Zero-point isotope shift between ⁴⁰Ca⁷⁹Br and ⁴⁰Ca⁸¹Br

The ²Σ⁺ state of ⁴⁰Ca⁷⁹Br, not rotating and with electron spin ignored, is modelled in cm⁻¹ on the whole line by

H = −0.915039 d²/dx² + V, V = 20960y² − 200y³ + 1000y⁴ − 400y⁵, y = 1 − e⁻ˣ < 1.

Here x = 1.2(r − 2.649) for a bond length r in Å, and the reduced mass 26.52891 u gives the kinetic coefficient K = 0.915039. V was fitted to CCSD(T)/def2-TZVPP energies from 2.37 to 2.97 Å (rms error 1 cm⁻¹ about its unrounded minimum) and made to keep a single well outside that range; the rounded numbers define H.

For ⁴⁰Ca⁸¹Br (reduced mass 26.75095 u) V is the same and K = 0.9074439. With E(K) the lowest eigenvalue, bound Δ = E(0.915039) − E(0.9074439), and the rms spread of r in ⁴⁰Ca⁷⁹Br. All claims are about this model, not about experiment.

Bounds, including derived ones and any figure marked "at least", are rounded outwards (lower ones down, upper ones up). Percentages of Δ come from the printed bounds, and ⟨V⟩ is the printed upper bound less the kinetic energy.

Sturm's theorem gives V ≥ 20955(y − 1.4×10⁻⁵)² − 0.009, a Morse curve, so at each K used below

E(K) ≥ 0.999986√(20955K) − K/4 − 0.009.

This is 138.2328 for ⁴⁰Ca⁷⁹Br and 137.6588 for ⁴⁰Ca⁸¹Br. The state exp(−px − be⁻ˣ) has kinetic energy Kp/2. For ⁴⁰Ca⁷⁹Br, p = 150.89 and b = 151.4 give 69.0351174 and ⟨V⟩ ≈ 69.2556729, so E ≤ 138.2907903, with energy variance 0.01800. For ⁴⁰Ca⁸¹Br, p = 151.49 and b = 152 give 68.7343382 and ⟨V⟩ ≈ 68.9821574, so E ≤ 137.7164956, with energy variance 0.02233. From V ≥ 21000y² − 3, the next levels are at least 410.8 and 409. Temple's inequality subtracts 0.01800/272.51 and 0.02233/271.28, leaving the lower bounds 138.2907241 and 137.7164132.

Subtracting gives 0.51 ≤ Δ ≤ 0.64 with the Morse bound. But H is linear in K, so E(K) is concave, and the slope Δ/0.0075951 lies between those of chords reaching a distance h further out on either side, to fictitious masses. Errors in E are then multiplied by 0.0075951/h, while curvature costs more as h grows. With h = 0.04, the Morse formula gives E(0.955039) ≥ 141.217 and E(0.8674439) ≥ 134.5954, so

(141.217 − 138.2907903)/0.04 ≤ Δ/0.0075951 ≤ (137.7164956 − 134.5954)/0.04, or 0.555 ≤ Δ ≤ 0.593.

The table repeats this with three grades of bound on E, each also calculated at the fictitious masses. The last multiplies the trial state by a sextic in y (5 ms per mass), which gives [138.2907673, 138.2907674] and [137.7164651, 137.7164652] for the two real ones.

Δ from | Morse | Temple | Temple, 7 functions
subtraction | [0.51, 0.64] | [0.57422, 0.57438] | [0.5743021, 0.5743023]
h = 0.5 | [0.50, 0.70] | [0.51, 0.69] | [0.51, 0.69]
h = 0.1 | [0.553, 0.597] | [0.558, 0.593] | [0.558, 0.593]
h = 0.04 | [0.555, 0.593] | [0.566, 0.583] | [0.566, 0.583]
h = 0.009 | [0.52, 0.63] | [0.5716, 0.5771] | [0.5716, 0.5770]
h = 0.002 | [0.35, 0.80] | [0.5725, 0.5762] | [0.5727, 0.5759]

With the Morse bound, chords at h = 0.04 narrow the width from 23% of Δ to 6.6%. With Temple's, subtraction (0.028% of Δ) beats the best chords (0.64%, at h = 0.002). With 7 functions, subtraction (3.5×10⁻⁵% of Δ) beats the best chords (0.56%, at h = 0.002). The table's best ends give 0.5743021 ≤ Δ ≤ 0.5743023 cm⁻¹. The harmonic rule √20960·(√0.915039 − √0.9074439) = 0.575948 is too high by at least 0.0016; less the Morse term 0.0075951/4 it is 0.574049, too low by at least 0.00025.

The slope dE/dK is ⟨−d²/dx²⟩. Chords to K = 0.915039 ± 0.0009, with 11 functions, put it between 75.438 and 75.476, so Heisenberg's inequality gives Var x ≥ 1/(4·75.476). In the other direction, the sum rule Σₙ(Eₙ − E₀)|x₀ₙ|² = 0.915039 gives Var x ≤ 0.915039/(E₁ − E₀). From V ≥ 21000y² − 3, E₂ ≥ 684, and Lehmann's method with 10 functions proves E₁ − E₀ ≥ 275.251. Dividing by the scale 1.2 Å⁻¹, the rms spread of r in ⁴⁰Ca⁷⁹Br lies in [4.7960, 4.8048] pm. A grid solution has 4.8007 pm, with 0.34% of the sum rule beyond n = 1 (both uncertified). The harmonic value 4.78978 pm is too low by at least 0.0062 pm.

Gaps and ratios use the printed bounds unless stated. Intermediate decimals and uncertified values are each rounded from full precision.